Li²⁺ in a spherical cavity with a harmonic potential and a Robin wall: local-energy bounds

In atomic units, H = −½∇² − 3/r + 8r² acts in the 3D continuum region r < 0.5, with ∂ψ/∂r = 0.25ψ at r = 0.5. Bound E, the lowest level with ℓ = 2, from both sides. Levels are counted within that sector.

Bounds are rounded outwards (lower ones down, upper ones up). Gaps come from the printed numbers.

Put r = ½x and write the radial function as r² f(x). On 0 < x < 1,
  Hf = [−2x f″ − 12f′ − (6 − 2x³)f]/x.
The boundary condition is f′(1) = −(15/8)f(1). If f > 0 inside, E lies between the extremes of the local energy e = Hf/f (Barta). For e to stay finite, f needs f′(0) = −½f(0) (the cusp).

For f = a₀ + a₁x + a₂x² that means a₀ + 2a₁ = 0 and 15a₀ + 23a₁ + 31a₂ = 0, so f = 62 − 31x − 7x². Then e = (382 + 42x + 124x² − 62x³ − 14x⁴)/(62 − 31x − 7x²), which is least at x = 0 and greatest at x = 1, so 191/31 ≤ E ≤ 59/3.

Degree 3 allows:
  f = 24 − 12x − 9x² + 5x³,
  f′ = −12 − 18x + 15x²,
  f″ = −18 + 30x,
  x·Hf = 324x − 186x² + 18x³ − 24x⁴ − 18x⁵ + 10x⁶,
  e = (324 − 186x + 18x² − 24x³ − 18x⁴ + 10x⁵)/(24 − 12x − 9x² + 5x³).
Expand both polynomials in x^j(1 − x)^(5 − j):
j | numerator | denominator | ratio
0 | 324 | 24 | 13.50
1 | 1434 | 108 | 13.28
2 | 2514 | 183 | 13.74
3 | 2154 | 146 | 14.75
4 | 864 | 55 | 15.71
5 | 124 | 8 | 15.50
The denominators are positive, so f has no other zero and e is a weighted mean of the ratios. Rows 1 and 4, rounded outwards, prove 13.27 ≤ E ≤ 15.71.

Degree 6 does better:
  f = 124 − 62x − 54x² + 25x³ + 17x⁴ − 12x⁵ + 2x⁶,
  f′ = −62 − 108x + 75x² + 68x³ − 60x⁴ + 12x⁵,
  f″ = −108 + 150x + 204x² − 240x³ + 60x⁴,
  x·Hf = 1884x − 876x² − 1126x³ + 974x⁴ − 300x⁵ + 38x⁶ + 34x⁷ − 24x⁸ + 4x⁹,
  e = (1884 − 876x − 1126x² + 974x³ − 300x⁴ + 38x⁵ + 34x⁶ − 24x⁷ + 4x⁸)/(124 − 62x − 54x² + 25x³ + 17x⁴ − 12x⁵ + 2x⁶).
Expand both polynomials in x^j(1 − x)^(8 − j):
j | numerator | denominator | ratio
0 | 1884 | 124 | 15.1935
1 | 14196 | 930 | 15.2645
2 | 45494 | 2984 | 15.2460
3 | 81326 | 5343 | 15.2210
4 | 88900 | 5842 | 15.2174
5 | 60902 | 4000 | 15.2255
6 | 25554 | 1678 | 15.2288
7 | 6012 | 395 | 15.2203
8 | 608 | 40 | 15.2000
Rows 0 and 1, rounded outwards, prove 15.1935 ≤ E ≤ 15.2646. Subdivision sharpens that to 15.1935 ≤ E ≤ 15.2386, with e least at x = 0.

The next level in the sector is Δ ≈ 80.1 higher. Polynomials fitted to flatten e about a numerical solution's energy, checked exactly, give:
degree | lower | upper | gap/Δ | seconds
4 | 14.90 | 15.50 | 0.0075 | 0.008
6 | 15.2127 | 15.2198 | 8.9e-5 | 0.009
8 | 15.216243 | 15.216305 | 7.7e-7 | 0.02

At E ≈ 15.22 the eigenfunction's series begins 1 − 0.5x − 0.436x² + 0.213x³ + 0.102x⁴ − 0.0486x⁵, and f/124 begins 1 − 0.5x − 0.435x² + 0.202x³ + 0.137x⁴ − 0.0968x⁵. The printed f of degree 6 has ⟨r⟩ ≈ 0.4148, against 0.4148 for the eigenfunction (both uncertified). Its bounds are 5.6e-4 Δ apart, while its mean energy is only 5.7e-9 Δ above E (from unrounded values).

Local-energy bounds on the lowest level at four values of ℓ:
ℓ | lower | upper
0 | −9.170 | −9.169
1 | 1.119 | 1.120
2 | 15.216 | 15.217
3 | 33.811 | 33.812
So E lies above the lowest levels of ℓ = 0 and 1, and below every level of ℓ = 3.